Certifying the spin gap of a C₁₄H₁₂ hydrocarbon with two hexagons in the Hubbard model

The molecule is C₁₄H₁₂, with the SMILES C=C1C=CC=C(C2=CC=CC=C2)C1=C. Its 14 carbons, numbered in that order, have one π orbital each, and the 15 bonds are 1–2–…–12, 13–14, 2–13, 6–13 and 7–12. The Hamiltonian is H = −Σ tᵢⱼhᵢⱼ + U Σ nᵢ↑nᵢ↓, where hᵢⱼ = Σσ (c†ᵢσ cⱼσ + h.c.) hops along a bond. The hopping tᵢⱼ is 1.1 on 1–2, 3–4, 5–6 and 13–14, 0.9 on 2–3, 2–13, 4–5, 6–7 and 6–13, and 1 on the other bonds, with U = 3.

For 14 π electrons in this finite lattice model, E(M) is the lowest energy with Sᶻ = M, that is, with total spin at least M. Is the ground state a singlet, and by what margin?

Bounds are rounded outwards (lower ones down, upper ones up). Gaps and percentages come from the rounded numbers.

The Hückel levels are ±2.299, ±1.980, ±1.419, ±1.303, ±1, ±0.909 and ±0.383, so 14 free electrons close a shell below a gap of 0.766. Atom by atom, the frontier orbitals are (0.48, 0.17, −0.36, −0.26, 0.32, 0.33, −0.10, −0.17, 0.03, 0.18, 0.03, −0.17, −0.16, −0.46) at −0.383 and (0.48, −0.17, −0.36, 0.26, 0.32, −0.33, −0.10, 0.17, 0.03, −0.18, 0.03, 0.17, −0.16, 0.46) at 0.383. Atoms 1, 3, 5, 7, 9, 11 and 13 form one sublattice, against seven in the other, so Lieb's theorem gives S = 0, but not the size of the gap.

Free electrons have −18.59 at M = 0 and −17.82 at M = 1. With the interaction, matrix-product states of bond dimension 200 give E(0) ≤ −10.427 and E(1) ≤ −9.911.

The trial states suggest Δ = E(1) − E(0) ≈ 0.516, but a positive lower bound on Δ needs a lower bound on E(1) above −10.427. We minimize ⟨H⟩ over moments for which ⟨A†B⟩ is a positive semidefinite matrix, and verify the dual solution in interval arithmetic. The sector enters as ⟨A†Z⟩ = 0 for Z = Σnᵢ − 14 and, for M = 1, the total Sᶻ − 1. Moments are averaged over particle–hole conjugation and the symmetry (8↔12, 9↔11). Rung 0 draws A and B from 1, cᵢσ, nᵢ, nᵢ↑nᵢ↓, cᵢ↑cᵢ↓ and the spins Sᵢ, and each later rung adds a family, all together with adjoints, spin-rotated images and i ↔ j.

rung | added | moments | seconds | E(0) ≥ | E(1) ≥ | Δ ≥ | Δ ≤
0 | – | 325 and 574 | 0.3 | −18.586 | −17.820 | −7.393 | 8.675
1 | nᵢ↓cᵢ↑ on the 14 atoms | 424 and 779 | 0.5 | −11.329 | −10.929 | −0.502 | 1.418
2 | Sᶻᵢcⱼ↑ + S⁻ᵢcⱼ↓ on the 15 bonds | 802 and 1585 | 2.9 | −10.826 | −10.408 | 0.019 | 0.915
3 | Sᶻᵢcₖ↑ + S⁻ᵢcₖ↓ on the 20 pairs i, k two bonds apart | 1721 and 3501 | 23 | −10.661 | −10.276 | 0.151 | 0.750

Rung 2 is the first to prove Δ > 0, and the last bracket is 116% as wide as the expected gap. So the ground state is a singlet, and these bounds put every other spin at least 0.151 higher. The differences of each rung's two lower bounds, 0.400, 0.418 and 0.385 from rung 1 on, are only estimates. At rung 2, a rotation-invariant mixture with only ⟨S²⟩ ≥ 2 has 802 moments and gives E(1) ≥ −10.826, a loss of 0.418.

Some uncertified moments at rung 3, beside the symmetry-averaged trial states', are:

moment | M = 0, optimum | M = 0, trial | M = 1, optimum | M = 1, trial
⟨Sᶻ₁⟩ | 0.000 | 0.000 | 0.257 | 0.304
⟨Sᶻ₂⟩ | 0.000 | 0.000 | −0.004 | −0.010
⟨Sᶻ₃⟩ | 0.000 | 0.000 | 0.116 | 0.125
⟨Sᶻ₄⟩ | 0.000 | 0.000 | 0.040 | 0.049
⟨Sᶻ₅⟩ | 0.000 | 0.000 | 0.092 | 0.085
⟨Sᶻ₆⟩ | 0.000 | 0.000 | 0.083 | 0.109
⟨Sᶻ₇⟩ | 0.000 | 0.000 | 0.013 | −0.018
⟨Sᶻ₈⟩ | 0.000 | 0.000 | 0.049 | 0.034
⟨h₁₂⟩ | 1.397 | 1.458 | 1.125 | 1.056
⟨h₂₃⟩ | 0.746 | 0.665 | 0.905 | 0.947
⟨h₂,₁₃⟩ | 0.658 | 0.628 | 0.797 | 0.805
⟨h₃₄⟩ | 1.422 | 1.480 | 1.211 | 1.155
⟨h₄₅⟩ | 0.822 | 0.733 | 1.010 | 1.064
⟨h₅₆⟩ | 1.353 | 1.423 | 1.116 | 1.062
⟨h₆₇⟩ | 0.681 | 0.603 | 0.747 | 0.670
⟨h₆,₁₃⟩ | 0.698 | 0.640 | 0.850 | 0.912

For other values of U the first rungs give these lower bounds on Δ.

U | E(0) ≤ | E(1) ≤ | difference | rung 1 | rung 2
1 | −15.346 | −14.698 | 0.648 | 0.425 | 0.541
2 | −12.630 | −12.058 | 0.572 | −0.067 | 0.272
4 | −8.700 | −8.236 | 0.464 | −0.809 | −0.184
8 | −4.951 | −4.673 | 0.278 | −1.049 | −0.413
16 | −2.577 | −2.435 | 0.142 | −0.698 | −0.288